Building a superpotential for a Coulomb centre inside an attractive shell, one function at a time

In the continuum in three dimensions, H = −½∇² + V(r) in atomic units, with V(r) = −1/r − 0.1e^(−(r − 3)²). Bound the lowest level E with ℓ = 0 and with ℓ = 1 by factorizing H. Errors are relative to the binding energy.

Bounds are rounded outwards (lower ones down, upper ones up). Errors come from the printed numbers, unless stated otherwise.

For ℓ = 0 and any φ(r), let A = d/dr − 1/r + φ. On reduced radial functions H = ½A†A + L, where L = V + ½(φ′ + 2φ/r − φ²), so E ≥ inf L (Barta), as A†A ≥ 0. If the solution of Au = 0 has a finite norm and energy, it gives the upper bound ⟨L⟩. Maximizing inf L is a convex problem. Of 27 candidate terms, each step adds the one that does best and can be rounded and proved in interval arithmetic, with near ties going to the shorter formula. A few of the others, picked by rank, are compared with it, using unrounded and uncertified optima. The tables give each step's bounds, L at a few radii, and the time to round and prove the lower bound. Errors are measured from the middle of the node count's interval.

1. Alone, 1/(5 + r) leaves an error of 12%. Using a constant instead would make it 1.2 times as large, and using e^(−0.2r) instead would make it 1.2 times as large. With φ = 6/(5 + r), L = −1/r + 6/(r(5 + r)) − 21/(5 + r)² − 0.1e^(−(r − 3)²) ≥ −0.586, tightest at r ≈ 0.93. Here u = r (5 + r)⁻⁶.
2. Adding r/(4 + r²) removes 77% of the error. That gain would be 97% as large with r/√(1 + r²), 87% with a constant and under 1% with 1/r. With φ = 5.03/(5 + r) + 0.6r/(4 + r²), L = −1/r + 5.03/(r(5 + r)) + 0.9/(4 + r²) − 15.16545/(5 + r)² − 3.018r/((5 + r)(4 + r²)) − 0.78r²/(4 + r²)² − 0.1e^(−(r − 3)²) ≥ −0.537, tightest at r ≈ 0.92 and 2.5. Here u = r (4 + r²)^(−0.3) (5 + r)^(−5.03).

A validated node count gives −0.5228 < E < −0.5227.
step | lower | error | upper | error | L(0.2) | L(0.69) | L(1.4) | L(2.5) | L(5) | time
1 | −0.586 | 12% | −0.510 | 2.4% | −0.007 | −0.570 | −0.565 | −0.531 | −0.292 | 10 ms
2 | −0.537 | 2.7% | −0.512 | 2.1% | −0.532 | −0.536 | −0.534 | −0.536 | −0.297 | 40 ms

At step 2 the dual optimum (uncertified), the lowest-energy distribution that these terms can't rule out, puts probabilities 0.084, 0.403 and 0.513 at r ≈ 0.324, 0.940 and 2.54. Its ⟨r⟩ ≈ 1.71 and ⟨V⟩ ≈ −0.932 compare with the true 1.58 and −0.981.

For ℓ = 1, L = V + ½(φ′ + 4φ/r − φ²).

1. Alone, a constant leaves an error of 36%. Using 1/(10 + r) instead would make it 1.4 times as large, and using e^(−0.1r) instead would make it 1.6 times as large. With φ = 0.6, L = 0.2/r − 0.18 − 0.1e^(−(r − 3)²) ≥ −0.215, tightest at r ≈ 3.1. Here u = r² exp(−0.6r).
2. Adding r e^(−0.25r²) removes 44% of the error. That gain would be 65% as large with r e^(−r). With φ = 0.61 − 0.16r e^(−0.25r²), L = 0.22/r − 0.18605 − 0.4e^(−0.25r²) + 0.0976r e^(−0.25r²) + 0.04r²e^(−0.25r²) − 0.1e^(−(r − 3)²) − 0.0128r²e^(−0.5r²) ≥ −0.19, tightest at r ≈ 3.2. Here u = r² exp(−0.61r − 0.32e^(−0.25r²)).
3. Adding r/(1 + r²) removes 48% of the error. That gain would be 92% as large with 1/(1 + r). With φ = 0.56 − 0.4r e^(−0.25r²) + 0.59r/(1 + r²), L = 0.12/r − 0.1568 + 1.475/(1 + r²) − 0.3304r/(1 + r²) − 0.76405r²/(1 + r²)² − e^(−0.25r²) + 0.224r e^(−0.25r²) + 0.1r²e^(−0.25r²) + 0.236r²e^(−0.25r²)/(1 + r²) − 0.1e^(−(r − 3)²) − 0.08r²e^(−0.5r²) ≥ −0.175, tightest at r ≈ 1.3 and 3.4.

A validated node count gives −0.158629 < E < −0.158628.
step | lower | error | upper | error | L(1) | L(2.4) | L(3.9) | L(5.9) | L(10) | time
1 | −0.215 | 36% | −0.1568 | 1.2% | 0.018 | −0.166 | −0.173 | −0.146 | −0.160 | 9 ms
2 | −0.19 | 20% | −0.15832 | 0.19% | −0.180 | −0.153 | −0.161 | −0.149 | −0.164 | 20 ms
3 | −0.175 | 10% | −0.15793 | 0.44% | −0.140 | −0.123 | −0.168 | −0.170 | −0.170 | 60 ms

At step 3 the dual optimum (uncertified), the lowest-energy distribution that these terms can't rule out, puts probabilities 0.11, 0.75 and 0.14 at r ≈ 1.31, 3.48 and 6.89. Its ⟨r⟩ ≈ 3.72 and ⟨V⟩ ≈ −0.380 compare with the true 4.14 and −0.333.

These factorizations alone put the excitation energy between 0.337 and 0.379.